Torsional levels of pyrimidine-4-carbaldehyde

Let φ be the N–C–C–O dihedral angle of pyrimidine-4-carbaldehyde (SMILES O=Cc1ccncn1). In cm⁻¹, on 2π-periodic functions,

H = −(d/dφ)F(d/dφ) + V, F = 1.85 + 0.01 cos φ + 0.11 cos 2φ,
V = 1781 + 755 cos φ − 1061 cos 2φ + 3 cos 3φ + 38 cos 4φ.

V was fitted to MP2/def2-TZVP energies along a relaxed scan (rms error 5 cm⁻¹), and F to the inverse reduced moment of inertia; the rounded numbers define H. Let E₀ < E₁ < … be the levels whose states are even in φ. Bound the ground level E₀ and the spacings above it, and find what they prove about the shape of pyrimidine-4-carbaldehyde. All claims are about this model, not about experiment.

Bounds, including derived ones, the tabulated min U and any figure marked "at least", are rounded outwards (lower ones down, upper ones up). Percentages come from the printed numbers.

Between 0° and 180°, V peaks at 81° (2937.6). The well at 0° has V = 1516.000 and V″ = 2854.00, so its harmonic quantum is √(2·1.97000·2854.00) = 106.041 and its harmonic ground level 1569.021. The well at 180° has V = 0.000 and V″ = 4418.00, so its harmonic quantum is √(2·1.95000·4418.00) = 131.264 and its harmonic ground level 65.632.

For any S(φ), Barta's inequality with exp S gives E₀ ≥ min U, where U = V − (FS′)′ − FS′². A cosine series S makes U a polynomial in cos φ, whose minimum is checked by Sturm's theorem.

S = −33.4 cos φ gives U ≈ 779.785 + 692.258 cos φ − 90.797 cos 2φ + 0.278 cos 3φ + 68.678 cos 4φ, with the minimum 64.966 at 173°.

S = −39.949 cos φ − 1.629 cos 2φ gives a U with the minima 65.1615 at 73° and 65.1542 at 173°.

S = −39.4417456 cos φ − 0.9636171 cos 2φ + 0.23676865 cos 3φ gives a U with the minima 65.239912 at 115°, 65.239901 at 168° and 65.239901 at 180°.

cosines in S | best min U found | distance to the upper bound 65.239960, relative to the zero-point energy 65.2 | time
1 | 64.96 | 0.43% | 80 ms
2 | 65.154 | 0.13% | 100 ms
3 | 65.239900 | 9.2×10⁻⁵% | 300 ms

Excited levels need another argument. Keep cos mφ for m ≤ M. Within the omitted waves H ≥ 1.73m², and only the first 4 of them couple back, so a finite matrix bounds every level from below. That floor passes E₇ only from m ≈ √(1569/1.73) = 30.1. The upper ends are Ritz values, and the results after this table use M = 48. Rows that would repeat the one above are left out.

M | E₀ | E₇ | time
12 | [−96, 67] | [560, 2111] | 10 ms
18 | [65.193, 65.249] | [915, 1777] | 10 ms
24 | [65.239951, 65.239964] | [1261, 1676] | 20 ms
30 | [65.239959, 65.239960] | [1558, 1569] | 30 ms
36 | [65.239959, 65.239960] | [1568.572632, 1568.572633] | 30 ms

In this table Barta's bound with 3 cosines is passed at M = 24. The lowest harmonic level, 65.632, is too high by at least 0.39.

With E₁ in [324.2389, 324.2390], the spacing E₁ − E₀ is 258.99 to 259.00. The same truncation works in the other sector, where the bounds are subtracted before rounding. Among sin mφ, the lowest level is 130.10 to 130.11 above E₀. E₀ is about 2872.4 below the lowest peak, at 81°.

Which levels belong to the well at 0°? A Ritz vector's residual, over the certified distance to the neighbouring levels, bounds the error in any probability (Davis–Kahan), here by 5×10⁻⁷. The weights from 0° to 81°, with its symmetric images, are:

level | energy | weight
E₀ | [65.239959, 65.239960] | ≤ 0.001
E₁ | [324.2389, 324.2390] | ≤ 0.001
E₂ | [578.1716, 578.1717] | ≤ 0.001
E₃ | [826.5749, 826.5750] | ≤ 0.001
E₄ | [1068.9653, 1068.9654] | ≤ 0.001
E₅ | [1304.8253, 1304.8254] | ≤ 0.001
E₆ | [1533.5852, 1533.5853] | ≤ 0.001
E₇ | [1568.572632, 1568.572633] | ≥ 0.999

So E₇ is the first of these levels to lie mostly in that range, and it is below the well's rim, 2937.6. That conformer of pyrimidine-4-carbaldehyde is 1503.3 to 1503.4 cm⁻¹ above the ground level. Against the well at 180°, the minima alone would say 1516.00, and the harmonic levels 1503.39.

Gaps and ratios use the printed bounds unless stated. Intermediate decimals and uncertified values are each rounded from full precision.